Local energies for Rydberg atoms with blockade on a strip of four triangles

The bonds ⟨ij⟩ are 1–2, 1–3, 2–3, 2–4, 3–4, 3–5, 4–5, 4–6, 5–6. Each atom is 0 or 1 (excited, at energy δ), and bonded atoms are never both excited. Each allowed flip has amplitude −g. Enclose the lowest eigenvalue E₀ for
  (a) g = 2; δ = −1
  (b) g = 1; δ = −1
  (c) g = 1; δ = −6

Bounds are rounded outwards (lower ones down, upper ones up). Percentages come from the rounded numbers as printed.

(a) No off-diagonal element is positive, so by Perron–Frobenius some ground state is nonnegative and has every symmetry. Up to the site permutation (1 6)(2 5)(3 4), the amplitudes (with their weights) are ψ₁ on 000000 (1), ψ₂ on 100000 (2), ψ₃ on 010000 (2), ψ₄ on 001000 (2), ψ₅ on 100100 (2), ψ₆ on 100010 (2), ψ₇ on 100001 (1), ψ₈ on 010010 (1). The weight w counts the configurations that share an amplitude. H is symmetric for the squared norm Σ wψ², and ⟨H⟩ = Σ wψ(Hψ)/Σ wψ². On the amplitudes, H acts as
  (Hψ)₁ = −4ψ₂ − 4ψ₃ − 4ψ₄
  (Hψ)₂ = −2ψ₁ − ψ₂ − 2ψ₅ − 2ψ₆ − 2ψ₇
  (Hψ)₃ = −2ψ₁ − ψ₃ − 2ψ₆ − 2ψ₈
  (Hψ)₄ = −2ψ₁ − ψ₄ − 2ψ₅
  (Hψ)₅ = −2ψ₂ − 2ψ₄ − 2ψ₅
  (Hψ)₆ = −2ψ₂ − 2ψ₃ − 2ψ₆
  (Hψ)₇ = −4ψ₂ − 2ψ₇
  (Hψ)₈ = −4ψ₃ − 2ψ₈
The row sums are −12, −9, −7, −5, −6, −6, −6, −6, so E₀ ≥ −12 (Gershgorin).

For any positive ψ, the lowest level is a weighted average of the entry-by-entry ratios Hψ/ψ, as the overlap of ψ with that nonnegative ground state shows. So the least ratio is a lower bound (Barta), while ⟨H⟩ is an upper bound. ψ = (4, 3, 3, 2, 2, 2, 2, 2) gives Hψ = (−32, −23, −19, −14, −14, −16, −16, −16), with ratios of about −8, −7.67, −6.33, −7, −7, −8, −8, −8. The least gives E₀ ≥ −8, and ⟨H⟩ = (−128 − 138 − 114 − 56 − 56 − 64 − 32 − 32)/(16 + 18 + 18 + 8 + 8 + 8 + 4 + 4) = −155/21 ≤ −7.3809.

ψ = (18, 14, 11, 8, 8, 9, 11, 8) gives Hψ = (−132, −106, −81, −60, −60, −68, −78, −60), with ratios of about −7.33, −7.57, −7.36, −7.5, −7.5, −7.56, −7.09, −7.5. The least gives E₀ ≥ −53/7 ≥ −7.5715, and ⟨H⟩ = (−2376 − 2968 − 1782 − 960 − 960 − 1224 − 858 − 480)/(324 + 392 + 242 + 128 + 128 + 162 + 121 + 64) ≤ −7.4362.

Hence −7.5715 ≤ E₀ ≤ −7.4362, a gap of 2.5% of the trial energy's depth below the best unsymmetrized configuration (at −2). Numerically (uncertified) E₀ ≈ −7.4389, so the lower bound has 98% of the slack.

(b) Now
  (Hψ)₁ = −2ψ₂ − 2ψ₃ − 2ψ₄
  (Hψ)₂ = −ψ₁ − ψ₂ − ψ₅ − ψ₆ − ψ₇
  (Hψ)₃ = −ψ₁ − ψ₃ − ψ₆ − ψ₈
  (Hψ)₄ = −ψ₁ − ψ₄ − ψ₅
  (Hψ)₅ = −ψ₂ − ψ₄ − 2ψ₅
  (Hψ)₆ = −ψ₂ − ψ₃ − 2ψ₆
  (Hψ)₇ = −2ψ₂ − 2ψ₇
  (Hψ)₈ = −2ψ₃ − 2ψ₈
The row sums are −6, −5, −4, −3, −4, −4, −4, −4, so E₀ ≥ −6.

ψ = (4, 4, 3, 2, 3, 3, 4, 3) gives Hψ = (−18, −18, −13, −9, −12, −13, −16, −12), with ratios of about −4.5, −4.5, −4.33, −4.5, −4, −4.33, −4, −4. The least gives E₀ ≥ −9/2 = −4.5, and ⟨H⟩ = (−72 − 144 − 78 − 36 − 72 − 78 − 64 − 36)/(16 + 32 + 18 + 8 + 18 + 18 + 16 + 9) = −116/27 ≤ −4.2962.

ψ = (16, 15, 11, 8, 10, 11, 13, 10) gives Hψ = (−68, −65, −48, −34, −43, −48, −56, −42), with ratios of about −4.25, −4.33, −4.36, −4.25, −4.3, −4.36, −4.31, −4.2. The least gives E₀ ≥ −48/11 ≥ −4.3637, and ⟨H⟩ = (−1088 − 1950 − 1056 − 544 − 860 − 1056 − 728 − 420)/(256 + 450 + 242 + 128 + 200 + 242 + 169 + 100) = −7702/1787 ≤ −4.3100.

Hence −4.3637 ≤ E₀ ≤ −4.3100, a gap of 2.3% of the trial energy's depth below the best unsymmetrized configuration (at −2). Numerically E₀ ≈ −4.3109, so the lower bound has 98% of the slack.

(c) Now
  (Hψ)₁ = −2ψ₂ − 2ψ₃ − 2ψ₄
  (Hψ)₂ = −ψ₁ − 6ψ₂ − ψ₅ − ψ₆ − ψ₇
  (Hψ)₃ = −ψ₁ − 6ψ₃ − ψ₆ − ψ₈
  (Hψ)₄ = −ψ₁ − 6ψ₄ − ψ₅
  (Hψ)₅ = −ψ₂ − ψ₄ − 12ψ₅
  (Hψ)₆ = −ψ₂ − ψ₃ − 12ψ₆
  (Hψ)₇ = −2ψ₂ − 12ψ₇
  (Hψ)₈ = −2ψ₃ − 12ψ₈
The row sums are −6, −10, −9, −8, −14, −14, −14, −14, so E₀ ≥ −14.

ψ = (1, 1, 1, 1, 2, 2, 2, 2) gives Hψ = (−6, −13, −11, −9, −26, −26, −26, −26), with ratios −6, −13, −11, −9, −13, −13, −13, −13. The least gives E₀ ≥ −13, and ⟨H⟩ = (−6 − 26 − 22 − 18 − 104 − 104 − 52 − 52)/(1 + 2 + 2 + 2 + 8 + 8 + 4 + 4) = −384/31 ≤ −12.3870.

ψ = (2, 5, 3, 2, 9, 10, 13, 8) gives Hψ = (−20, −64, −38, −23, −115, −128, −166, −102), with ratios of about −10, −12.8, −12.67, −11.5, −12.78, −12.8, −12.77, −12.75. The least gives E₀ ≥ −64/5 = −12.8, and ⟨H⟩ = (−40 − 640 − 228 − 92 − 2070 − 2560 − 2158 − 816)/(4 + 50 + 18 + 8 + 162 + 200 + 169 + 64) = −956/75 ≤ −12.7466.

Hence −12.8 ≤ E₀ ≤ −12.7466, a gap of 7.2% of the trial energy's depth below the best unsymmetrized configuration (at −12). Numerically E₀ ≈ −12.7553, so the lower bound has 84% of the slack.